The first electron miniband of an InGaAs-based superlattice with seven layers in 28 nm

At zero in-plane momentum, an electron's envelope u(z) has H = −(d/dz) p (d/dz) + V, with p = (38.1/m) meV nm² for a relative mass m. These model layers repeat without end:

layer | material | d (nm) | V (meV) | m
1 | In0.52Al0.48As | 1.2 | 520 | 0.075
2 | In0.53Ga0.47As | 8 | 0 | 0.043
3 | In0.52Al0.48As | 0.8 | 520 | 0.075
4 | In0.53Ga0.47As | 8 | 0 | 0.043
5 | In0.52Al0.48As | 2 | 520 | 0.075
6 | In0.53Ga0.47As | 7 | 0 | 0.043
7 | InP | 1 | 240 | 0.08

Enclose miniband 1 for all Bloch vectors, in meV.

All bounds are rounded outwards (lower ones down, upper ones up). Widths, gaps and percentages come from the printed bounds.

A free (Neumann) cut lets u jump, so it can only lower the levels. A hard (Dirichlet) one forces u = 0, and can only raise them. Neither leaves any dependence on the Bloch vector. Cutting all seven interfaces leaves boxes with levels V + p(jπ/d)², from j = 0 if free and j = 1 if hard. Here p ≈ 508, 886, 508, 886, 508, 886, 476.25 and pπ²/d² ≈ 3482, 137, 7834, 137, 1253, 178, 4700. Rounded outwards, the free levels start 0, 0 and the hard ones 137, 137.

Cutting through the middles of layers 1, 3 and 5 leaves three wells.

between layers | lowest free levels ≥ | lowest hard levels ≤
1 and 3 | 40.3, 202.1 | 95.3
3 and 5 | 45.1 | 88.3
5 and 1 | 62.3 | 82.6, 345.5

Sorted, these put miniband 1 in [40.3, 82.6] and miniband 2 above 45.1, which doesn't separate them.

Each level is certified by a count. A layer's solution with end values u and w gives ⟨H − E⟩ = a(u² + w²) − 2buw, where q = √(|E − V|/p), a = pq cot qd and b = pq/sin qd (hyperbolic if E < V). Adding these forms gives an exact Schur complement, a cyclic matrix in which neighbouring interfaces couple by −b (the last by +b if u is antiperiodic). So the levels below E number Σ ⌊qd/π⌋, over layers with E > V, plus that matrix's negative pivots (Wittrick–Williams).

By Floquet theory the bottom of miniband 1 is the first periodic level. At E = 46.7, with p and q unrounded in the later columns:

layer | E − V | q | qd | a | b
1 | −473.3 | 0.9652 | 1.158 | 597.63 | 341.65
2 | 46.7 | 0.2296 | 1.837 | −55.38 | 210.82
3 | −473.3 | 0.9652 | 0.772 | 756.46 | 576.02
4 | 46.7 | 0.2296 | 1.837 | −55.38 | 210.82
5 | −473.3 | 0.9652 | 1.930 | 511.43 | 145.33
6 | 46.7 | 0.2296 | 1.607 | −7.38 | 203.55
7 | −193.3 | 0.6371 | 0.637 | 539.00 | 445.50

From the interface before layer 1, the diagonal is 1136.63, 542.25, 701.08, 701.08, 456.05, 504.05, 531.62 and the corner entry −445.50. These rounded entries have pivots 1137, 440, 600, 148, 156, 369, 13.1, of the same signs as the exact ones, so the count is 0 + 0 = 0 and the bottom is above 46.7.

The top of miniband 1 is the first antiperiodic level. At E = 48.5:

layer | E − V | q | qd | a | b
1 | −471.5 | 0.9634 | 1.156 | 597.02 | 341.91
2 | 48.5 | 0.2340 | 1.872 | −64.33 | 217.05
3 | −471.5 | 0.9634 | 0.771 | 756.02 | 576.23
4 | 48.5 | 0.2340 | 1.872 | −64.33 | 217.05
5 | −471.5 | 0.9634 | 1.927 | 510.61 | 145.62
6 | 48.5 | 0.2340 | 1.638 | −13.89 | 207.77
7 | −191.5 | 0.6341 | 0.634 | 538.44 | 445.77

From the interface before layer 1, the diagonal is 1135.46, 532.69, 691.69, 691.69, 446.28, 496.72, 524.55 and the corner entry 445.77. These rounded entries have pivots 1135, 430, 582, 121, 57.7, 129, −58.5, of the same signs as the exact ones, so the count is 0 + 1 = 1 and the top is below 48.5.

Bisecting on the same count gives the levels for each choice of cut:

cut at | bottom ≥ | top ≤ | excess over the last row's width | time
every interface | 0 | 137 | 8153% | –
every barrier | 40.3 | 82.6 | 2448% | 0.1 s
middle of layer 1 only | 43.45 | 51.22 | 368% | 39 ms on average
middle of layer 2 only | 42.4 | 60.1 | 966% | –
middle of layer 3 only | 46.7 | 65.6 | 1039% | –
middle of layer 4 only | 42.1 | 58.8 | 906% | –
middle of layer 5 only | 46.08 | 49.51 | 107% | –
middle of layer 6 only | 46.57 | 48.47 | 14% | –
middle of layer 7 only | 44.49 | 48.98 | 170% | –
no cut | 46.79 | 48.45 | – | 36 ms

The free cut in layer 1 loses about 3.3 at the bottom. Adding γu² just after it and subtracting γu² just before it changes nothing in the uncut crystal, but makes the bound 45.83 at γ = 130, 46.79 at γ = 260 and −104.68 at γ = 510 meV nm. These γ are chosen from the uncut crystal's edge state, as about half, once and twice its p(du/dz)/u ≈ 257 there.

With no cut, the bottom is also at most 46.80 and the top at least 48.44, so the width lies in [1.64, 1.66]. Miniband 2 starts in [65.65, 65.66], so the gap above lies in [17.20, 17.22].